Replacing the long-range repulsion in a C₁₀H₁₀ non-Kekulé diradical with one square by a short-range lower bound

The molecule is C₁₀H₁₀, with the SMILES [CH2]C(=C)C=CC1=C([CH2])C=C1. Its 10 carbons, numbered in that order, have one π orbital each, and the 10 bonds are 1–2–3, 4–5–6–7–8, 9–10, 2–4, 6–10 and 7–9. The Hamiltonian is H = −t Σ hᵢⱼ + U Σ nᵢ↑nᵢ↓ + Σ Vᵢⱼ(nᵢ − 1)(nⱼ − 1), where hᵢⱼ = Σσ (c†ᵢσ cⱼσ + h.c.) hops along a bond. Here t = 2.4 eV and U = 11.26 eV. The geometry is idealized as flat, with bonds of 1.4 Å, regular rings, radial bonds from the rings and 120° angles in the chains; 1–2–4–5, 2–4–5–6 and 4–5–6–7 are trans. The last sum has each pair of atoms once. At r Å apart, Vᵢⱼ is Ohno's form U/√(1 + (Ur/14.4)²) rounded to 0.01 eV, which at the shortest distances gives 7.59 eV at 1.40 Å, 6.11 eV at 1.98 Å and 5.25 eV at 2.425 Å.

E₀ is the lowest energy of this finite Pariser–Parr–Pople model with 10 π electrons. How much of the repulsion can a short-range model keep, while staying below it as an operator?

Bounds are rounded outwards (lower ones down, upper ones up), and the uniform repulsion W is rounded down. Errors come from the printed numbers.

Up to one-body terms the repulsion is ½Σᵢⱼ Vᵢⱼnᵢnⱼ, with Vᵢᵢ = U. Some of its rows are:
atom 1: 11.26, 7.59, 5.25, 5.25, 3.67, 2.87, 2.27, 2.00, 2.13, 2.60
atom 2: 7.59, 11.26, 7.59, 7.59, 5.25, 3.67, 2.79, 2.44, 2.50, 3.08
atom 3: 5.25, 7.59, 11.26, 5.25, 4.68, 3.28, 2.65, 2.46, 2.28, 2.65
atom 4: 5.25, 7.59, 5.25, 11.26, 7.59, 5.25, 3.60, 2.93, 3.24, 4.30
atom 5: 3.67, 5.25, 4.68, 7.59, 11.26, 7.59, 4.99, 3.98, 3.98, 4.99
atom 6: 2.87, 3.67, 3.28, 5.25, 7.59, 11.26, 7.59, 4.99, 6.11, 7.59
atom 7: 2.27, 2.79, 2.65, 3.60, 4.99, 7.59, 11.26, 7.59, 7.59, 6.11
atom 8: 2.00, 2.44, 2.46, 2.93, 3.98, 4.99, 7.59, 11.26, 4.99, 3.98

Put xᵢ = nᵢ − 1, so that Σxᵢ = 0; all eigenvalues below are on such neutral vectors. If V − W is positive semidefinite on them, dropping ½x·(V − W)x can only lower the energy. This is Onsager's argument, and it leaves the repulsion W and a one-body potential. The simpler model's ground state, tried in the full H, also gives an upper bound. A uniform on-site W can be as large as V's least eigenvalue, 1.764 eV, whose charge pattern is (0.02, −0.14, 0.07, 0.20, −0.35, 0.57, −0.50, 0.17, 0.30, −0.35). With W = 1.76 eV, the dropped term's mean in H's numerical ground state is spread over V's eigenvectors as follows.

eigenvalue v | ⟨x²⟩ along it | ½(v − 1.76)⟨x²⟩
1.764 | 0.6227 | 0.001
2.157 | 0.5899 | 0.117
3.118 | 0.5056 | 0.343
3.660 | 0.5070 | 0.482
4.616 | 0.3404 | 0.486
5.963 | 0.2343 | 0.492
8.054 | 0.1918 | 0.604
9.528 | 0.1431 | 0.556
20.809 | 0.0462 | 0.440

A small semidefinite program then chooses, for each of three ranges, a W that is positive semidefinite on neutral vectors and makes that mean nearly least, and V − W ⪰ 0 is checked exactly after rounding. The table has each entry where some W isn't 0.

atom or pair | V | W on-site | W up to one bond | W up to two bonds
1 | 11.26 | 5.59 | 4.75 | 9.08
2 | 11.26 | 0.58 | 5.54 | 7.24
3 | 11.26 | 4.93 | 6.18 | 6.87
4 | 11.26 | 2.71 | 4.36 | 6.49
5 | 11.26 | 1.73 | 2.91 | 5.05
6 | 11.26 | 1.41 | 4.07 | 6.14
7 | 11.26 | 0.01 | 2.38 | 7.04
8 | 11.26 | 5.72 | 6.77 | 7.80
9 | 11.26 | 3.50 | 4.51 | 7.91
10 | 11.26 | 1.80 | 6.24 | 5.87
1–2 | 7.59 | 0 | 2.07 | 4.70
2–3 | 7.59 | 0 | 2.32 | 3.53
2–4 | 7.59 | 0 | 1.77 | 3.63
4–5 | 7.59 | 0 | 0.72 | 2.22
5–6 | 7.59 | 0 | 1.11 | 2.23
6–7 | 7.59 | 0 | 0.48 | 3.23
6–10 | 7.59 | 0 | 1.64 | 2.51
7–8 | 7.59 | 0 | 1.36 | 3.84
7–9 | 7.59 | 0 | 0.07 | 3.97
9–10 | 7.59 | 0 | 2.23 | 3.39
1–3 | 5.25 | 0 | 0 | 2.30
1–4 | 5.25 | 0 | 0 | 2.41
2–5 | 5.25 | 0 | 0 | 0.43
3–4 | 5.25 | 0 | 0 | 1.63
4–6 | 5.25 | 0 | 0 | 0.55
5–7 | 4.99 | 0 | 0 | 0.47
5–10 | 4.99 | 0 | 0 | 0.05
6–8 | 4.99 | 0 | 0 | 1.28
6–9 | 6.11 | 0 | 0 | 2.18
7–10 | 6.11 | 0 | 0 | 1.50
8–9 | 4.99 | 0 | 0 | 1.81

Each interacting model's energy is certified by Barta's inequality in Lieb's cone of spin-reflection-positive states, in about 0.1 s. The best determinant found, with Sᶻ = 1, gives −18.505 eV, which is 1.126 eV above the last row's upper bound. Errors are measured from that bound, as shares of this correlation energy.

W | largest eigenvalue of V − W | dropped term's mean in H's state | Σ⟨nᵢ↑nᵢ↓⟩ in the simpler model | E₀ ≥ | E₀ ≤ | lower bound's error
none (Hartree) | 20.81 | 6.320 | degenerate | −27.613 | – | 709%
uniform on-site | 19.05 | 3.521 | 1.99 | −23.855 | −18.719 | 375%
on-site | 18.19 | 2.413 | 1.82 | −22.479 | −19.059 | 253%
up to one bond | 13.38 | 1.058 | 1.72 | −20.826 | −19.459 | 106%
up to two bonds | 4.57 | 0.352 | 1.63 | −19.998 | −19.616 | 33%
all of V | 0.00 | 0.000 | 1.59 | −19.632 | −19.631 | –

Cutting V off in the fluctuations x, while keeping the one-body potential, isn't safe. Taking U alone or U and the bonds' Vᵢⱼ as W leaves least eigenvalues of −9.50 and −10.13 eV in V − W, and gives energies of about −11.507 and −24.979 eV, the first of which is above E₀.